How strongly can an electron–hole liquid bind?

Electrons of charge −1 and principal masses 1, 1 and 20 neutralize holes of charge 1 and principal masses 0.5, 0.5 and 1.5, in three dimensions, with Coulomb forces, in Hartree units. Both are fermions, whose numbers of flavours (spins and valleys, electrons first) are (1, 1), (1, 4), (2, 1), (4, 8) or (6, 2). We bound e, the least energy per hole over all numbers of particles.

The ratios of lower to upper bounds come from the printed numbers, and are rounded up.

Freeze one species, and let the other, with ν flavours and density ρ, move among them. By the Lieb–Thirring inequality its kinetic energy is at least K∫ρ^(5/3), with K = 0.3(6π²/(1.456ν))^(2/3)/m, where the geometric mean mass m is 2.715 for electrons and 0.7212 for holes. Each step is rounded to the safe side.

Baxter's inequality bounds the whole Coulomb energy by −pΣ1/Dᵢ, Dᵢ being a moving particle's distance to the nearest frozen one, and p = 3. Add and subtract μ for each moving particle. Minimizing over ρ, the well (p/r − μ)₊ around each frozen particle costs at most w/√μ, with w = (π²/2)(0.6/K)^(3/2)p³. So e ≥ −μ − w/√μ.

Flavours | (1, 1) | (1, 4) | (2, 1) | (4, 8) | (6, 2)
electrons move: K | 1.306 | 1.306 | 0.8232 | 0.5186 | 0.3957
w | 41.50 | 41.50 | 82.91 | 165.9 | 248.8
best μ | 7.55 | 7.55 | 12.0 | 19.0 | 24.9
e ≥ | −22.7 | −22.7 | −36.0 | −57.1 | −74.8
holes move: K | 4.919 | 1.952 | 4.919 | 1.229 | 3.099
w | 5.677 | 22.71 | 5.677 | 45.45 | 11.36
best μ | 2.00 | 5.05 | 2.00 | 8.02 | 3.18
e ≥ | −6.02 | −15.2 | −6.02 | −24.1 | −9.56

Thomas–Fermi theory keeps the screening. By Teller's theorem its molecules lie above their separate atoms. For an atom of charge z, any screened potential zχ(br)/r with χ(0) = 1 gives E ≥ −1.6π(0.6/K)^(3/2)z^(5/2)I/√b − z²bJ/2, with I = ∫χ^(5/2)dy/√y and J = ∫χ′²dy. The best b turns that into −cz^(7/3)/K.

χ(y) | I, a Beta function | J | c ≤
(1 − y)⁴, cut at 1 | B(1/2, 11) = 0.5405 | 16/7 | 2.309
(1 − y)⁵, cut at 1 | B(1/2, 27/2) = 0.4869 | 25/9 | 2.298
(1 + y)^(−1) | B(1/2, 2) = 1.3333 | 1/3 | 2.219
(1 + y)^(−7/2) | B(1/2, 33/4) = 0.6265 | 49/32 | 2.229

By the Lieb–Oxford inequality, exchange and correlation gain at most 1.64∫ρ^(4/3). A share x of the kinetic energy caps that at 1.64²/(4xK) for each moving particle. So e ≥ −a/(1 − x) − s/x, which at best is −(√a + √s)², with the atoms' a = 2.219/K and s = 0.6724/K. Finally, split H = (T₁ + θV) + (T₂ + (1 − θ)V) to use both kinetic energies. Bounds −A and −B go with the coupling's square, so e ≥ −θ²A − (1 − θ)²B, or −AB/(A + B) at best.

Flavours | (1, 1) | (1, 4) | (2, 1) | (4, 8) | (6, 2)
electrons move: a | 1.700 | 1.700 | 2.696 | 4.279 | 5.608
s | 0.5149 | 0.5149 | 0.8169 | 1.297 | 1.700
e ≥ | −4.09 | −4.09 | −6.49 | −10.3 | −13.5
holes move: a | 0.4512 | 1.137 | 0.4512 | 1.806 | 0.7161
s | 0.1367 | 0.3445 | 0.1367 | 0.5472 | 0.2170
e ≥ | −1.09 | −2.74 | −1.09 | −4.35 | −1.73
electrons' θ, by Teller | 0.21 | 0.40 | 0.14 | 0.30 | 0.11
e ≥, both, by Baxter | −4.76 | −9.11 | −5.16 | −17.0 | −8.48
e ≥, both, by Teller | −0.861 | −1.65 | −0.934 | −3.06 | −1.54

From above, distant excitons with a spherical 1s orbital and the direction-averaged reduced mass 180/403 give e ≤ −0.2233. Fermi seas at hole density n give tn^(2/3) − un^(1/3), or −u²/(4t) at best.

Flavours | (1, 1) | (1, 4) | (2, 1) | (4, 8) | (6, 2)
t, kinetic | 8.000 | 4.188 | 7.379 | 2.247 | 4.491
u, exchange | 1.686 | 1.350 | 1.525 | 0.9443 | 1.148
e ≤, seas | −0.0888 | −0.108 | −0.0787 | −0.0992 | −0.0733
best lower/best upper | 3.86 | 7.39 | 4.19 | 13.8 | 6.90

So the matter is stable, and its binding is known to within a factor that runs from 3.86 to 13.8.